Bottom of the lowest band, from local energies, in a hexagonal lattice with space group P321

A particle in the infinite continuum has H = −∇² + V, where

V = C₁ + 0.2 C₂ − 0.3 C₃
C₁ = cos z
C₂ = cos(x + z) + cos(y − z) + cos(x − y − z)
C₃ = sin(2x − y) − sin(x − 2y) − sin(x + y)

The coordinates are the phases bᵢ·r of the cell's reciprocal basis, so ∇² = ∂x² + ∂x∂y + ∂y² + 0.25∂z², with energies in units of ħ²b₁²/2m. Reciprocal vectors G = (h, j, l) have integer entries, and |G|² = h² + hj + j² + 0.25l². Bound the least energy E₀, which is measured from V's mean.

Bounds are rounded outwards (lower ones down, upper ones up). Percentages come from the printed numbers.

Term by term V ≥ −(1×1 + 0.2×3 + 0.3×3) = −2.5, and subdividing the cell proves V ≥ v = −1.83. To improve on E₀ ≥ −1.83, write H = (∇ + ∇S)†·(∇ + ∇S) + ε, with S real and periodic. Here ε = V + ∇²S − |∇S|² is the local energy of exp(−S). The first term is nonnegative and annihilates exp(−S), so min ε ≤ E₀ ≤ max ε (Barta).

Build S from C₁, C₂ and C₃. Each symmetrized wave C below has −∇²C = tC, so its coefficient in ∇Cᵢ·∇Cⱼ is that in CᵢCⱼ times (tᵢ + tⱼ − t)/2.

wave | t | size at most
C₁ | 0.25 | 1
C₂ | 1.25 | 3
C₃ | 3 | 3
C₄ = cos x + cos y + cos(x − y) | 1 | 3
C₅ = cos 2z | 1 | 1
C₆ = cos(x + 2z) + cos(y − 2z) + cos(x − y − 2z) | 2 | 3
C₇ = cos(x − 2z) + cos(y + 2z) + cos(x − y + 2z) | 2 | 3
C₈ = cos(2x − y) + cos(x − 2y) + cos(x + y) | 3 | 3
C₉ = [sin(2x − y) − sin(x − 2y) − sin(x + y)] cos z | 3.25 | 3
C₁₀ = cos(2x + 2z) + cos(2y − 2z) + cos(2x − 2y − 2z) | 5 | 3
C₁₁ = sin(3x − 2y − z) + sin(3x − y + z) − sin(2x − 3y − z) − sin(2x + y + z) − sin(x − 3y + z) − sin(x + 2y − z) | 7.25 | 6
C₁₂ = cos 3x + cos 3y + cos(3x − 3y) | 9 | 3
C₁₃ = cos(4x − 2y) + cos(2x − 4y) + cos(2x + 2y) | 12 | 3

C₁² = 1/2 + (1/2) C₅, so |∇C₁|² = 1/8 − (1/8) C₅
C₁C₂ = (1/2) C₄ + (1/2) C₆, so ∇C₁·∇C₂ = (1/8) C₄ − (1/8) C₆
C₁C₃ = C₉, so ∇C₁·∇C₃ = 0
C₂² = 3/2 + C₇ + C₈ + (1/2) C₁₀, so |∇C₂|² = 15/8 + (1/4) C₇ − (1/4) C₈ − (5/8) C₁₀
C₂C₃ = (1/2) C₁₁, so ∇C₂·∇C₃ = −(3/4) C₁₁
C₃² = 3/2 − C₈ + C₁₂ − (1/2) C₁₃, so |∇C₃|² = 9/2 − (3/2) C₈ − (3/2) C₁₂ + (3/2) C₁₃

For S = s₁C₁ + s₂C₂ + s₃C₃, ε has mean −0.125 s₁² − 1.875 s₂² − 4.5 s₃², and its terms include C₁ times 1 − 0.25 s₁, C₂ times 0.2 − 1.25 s₂ and C₃ times −0.3 − 3 s₃.

The coefficients 4, 0.16 and −0.1 would make ∇²S cancel V. Tuned for a term-by-term estimate, S = 0.02 C₁ + 0.16 C₂ − 0.1 C₃ gives
ε = −0.09305 + 0.995 C₁ − 0.0008 C₄ + 0.00005 C₅ + 0.0008 C₆ − 0.0064 C₇ + 0.0214 C₈ + 0.016 C₁₀ − 0.024 C₁₁ + 0.015 C₁₂ − 0.015 C₁₃.
The waves add up to at most 1.3653 in size, so E₀ ≥ −1.459.

Tuned for the true minimum, S = 1.2 C₁ + 0.12 C₂ − 0.09 C₃ gives
ε = −0.24345 + 0.7 C₁ + 0.05 C₂ − 0.03 C₃ − 0.036 C₄ + 0.18 C₅ + 0.036 C₆ − 0.0036 C₇ + 0.01575 C₈ + 0.009 C₁₀ − 0.0162 C₁₁ + 0.01215 C₁₂ − 0.01215 C₁₃.
Subdivision proves −0.911 ≤ ε ≤ 0.86 everywhere.

Since min ε is concave in S, it can be maximized numerically, and then proved by subdivision. The listed waves join S in order of their terms' sizes in the last ε above. The shortfall is measured from the upper end of −0.7593 ≤ E₀ ≤ −0.7592, which Ritz's method and a Schur complement give in 454 fully symmetric functions (the ground state is positive, so it has that symmetry).

waves in S | rounded coefficients of C₁, C₂, C₃ | E₀ ≥ | relative shortfall | time
C₁, C₂ and C₃ | 1.2, 0.12, −0.09 | −0.908 | 20% | 0.1 s
+ C₄, C₅ | 1.7, 0.08, −0.09 | −0.849 | 12% | 0.2 s
+ C₆, C₈, C₁₁ | 1.7, 0.11, −0.09 | −0.827 | 8.9% | 0.3 s
+ C₇, C₉, C₁₀, C₁₂, C₁₃ | 1.6, 0.12, −0.09 | −0.790 | 4.1% | 0.9 s
+ 13 more from the previous row's ε | 1.8, 0.13, −0.10 | −0.773 | 1.8% | 0.98 s

Second-order perturbation theory gives −1²×(1/2)/0.25 − 0.2²×(3/2)/1.25 − 0.3²×(3/2)/3 ≈ −2.093, which is provably too low, by about 176% of |E₀|.

Scale V by λ, and compare the first row's bound and relative shortfall with those of the Schur complement on the 11 functions of least t, which lowers λV among the rest to a floor proved afresh for each λ. Barta's bounds use the unrounded coefficients.

λ | E₀ at most | floor of λV | rounded coefficients in S | Barta | Schur
0.25 | −0.10053 | −0.457 | 0.54, 0.040, −0.025 | −0.140 (39%) | −0.10064 (0.11%)
1 | −0.7592 | −1.83 | 1.2, 0.12, −0.09 | −0.908 (20%) | −0.779 (2.6%)
4 | −4.49 | −7.31 | 2.6, 0.23, −0.25 | −4.91 (9.4%) | −5.96 (33%)
16 | −22.4 | −29.3 | 5.5, 0.41, −0.60 | −23.7 (5.8%) | −32.2 (44%)

Barta's bound is the higher only at λ = 4 and 16.